Two strictly correlated electrons in a dot of 9 squares

In the continuous plane, the density ρ is constant on unit squares, listed with their lowest corners: A (0,0) 0.3, B (1,0) 0.25, C (3,0) 0.1, D (0,1) 0.1, E (1,1) 0.1, F (2,1) 0.2, G (3,1) 0.25, H (1,2) 0.35, J (2,2) 0.35. Pairs at distance d repel with w = 1/d. V is the least mean repulsion of any plan, a joint distribution of the 2 positions with density ρ.

Bounds on V are rounded outwards (lower ones down, upper ones up). Gaps come from the printed numbers.

With ∫rρ = (3.85, 3.05) and ∫r²ρ ≈ 15.73, the mean d² of a pair is at most about 2(15.73 − 24.13/2) = 7.33, which would need a fixed centre of mass. As w is falling and convex in d², V ≥ 0.369.

A plan on cell centres becomes a continuous one, with the same distances, when all particles slide together across their cells. This one gives V ≤ 0.435:
probability | cells | d² | repulsion, rounded
0.1 | AF | 5 | 0.447
0.2 | AJ | 8 | 0.354
0.1 | BH | 4 | 0.500
0.15 | BJ | 5 | 0.447
0.1 | CH | 8 | 0.354
0.1 | DF | 4 | 0.500
0.1 | EG | 4 | 0.500
0.15 | GH | 5 | 0.447

For a lower bound, take any plan and round each coordinate up or down at random, independently and without bias, to a mesh of spacing h. That adds a variance of h²/6 on average, so if w″ ≤ κ the repulsion rises by at most κh²/6 for each pair and axis, or κh²/3 in all. Lowering 1/d to (3c² − d²)/(2c³) for d < c makes κ = 2/c³. Whatever the plan, each cell's weight goes equally to its corners, giving node occupations m. So for any potential u on the nodes, the rounded plan costs at least the mesh bound, Σmu + min(repulsion − Σu), minimized over all their configurations. For h = 1 and c = 2.5, with an optimal u rounded:
y = 0, x = 0, 1, 2, 3, 4: m = 0.075, 0.1375, 0.0625, 0.025, 0.025; u = 0, 0.076, 0.093, 0.076, 0
y = 1, x = 0, 1, 2, 3, 4: m = 0.1, 0.1875, 0.1375, 0.1375, 0.0875; u = 0.039, 0.163, 0.214, 0.163, 0.039
y = 2, x = 0, 1, 2, 3, 4: m = 0.025, 0.1375, 0.25, 0.2, 0.0625; u = 0.046, 0.17, 0.246, 0.17, 0.046
y = 3, x = 1, 2, 3: m = 0.0875, 0.175, 0.0875; u = 0.084, 0.133, 0.084
Rounded down, Σmu is 0.2687 and the minimum is 0.1065, with particles at (1, 1) and (3, 3).

Finer meshes, with upper bounds from sliding plans across cells of side h (the best of which stands for V in gap/V), give
h | nodes | c | mesh bound | κh²/3, rounded up | V ≥ | V ≤ | gap/V | time
1 | 18 | 2.5 | 0.375 | 0.043 | 0.332 | 0.435 | 26% | 0.02 s
1/2 | 53 | 2.4 | 0.391 | 0.013 | 0.378 | 0.411 | 8.2% | 0.02 s
1/3 | 106 | 2.3 | 0.3962 | 0.0061 | 0.3901 | 0.4059 | 3.9% | 0.04 s
1/4 | 177 | 2.3 | 0.3971 | 0.0035 | 0.3936 | 0.4045 | 2.7% | 0.07 s
1/6 | 373 | 2.2 | 0.3995 | 0.0018 | 0.3977 | 0.4032 | 1.4% | 0.2 s
1/8 | 641 | 2.1 | 0.40096 | 0.00113 | 0.39983 | 0.40274 | 0.72% | 0.8 s

Averages over the finest plan (uncertified):
one electron in | its partner's position | distance
A, around (0.5, 0.5) | (2.5, 2.1) | 2.6
B, around (1.5, 0.5) | (2.2, 2.7) | 2.4
C, around (3.5, 0.5) | (1.6, 2.3) | 2.6
D, around (0.5, 1.5) | (3.1, 1.6) | 2.6
E, around (1.5, 1.5) | (3.6, 1.7) | 2.4
F, around (2.5, 1.5) | (0.5, 1.5) | 2.4
G, around (3.5, 1.5) | (1.1, 1.8) | 2.5
H, around (1.5, 2.5) | (2.8, 0.8) | 2.4
J, around (2.5, 2.5) | (1.0, 0.5) | 2.5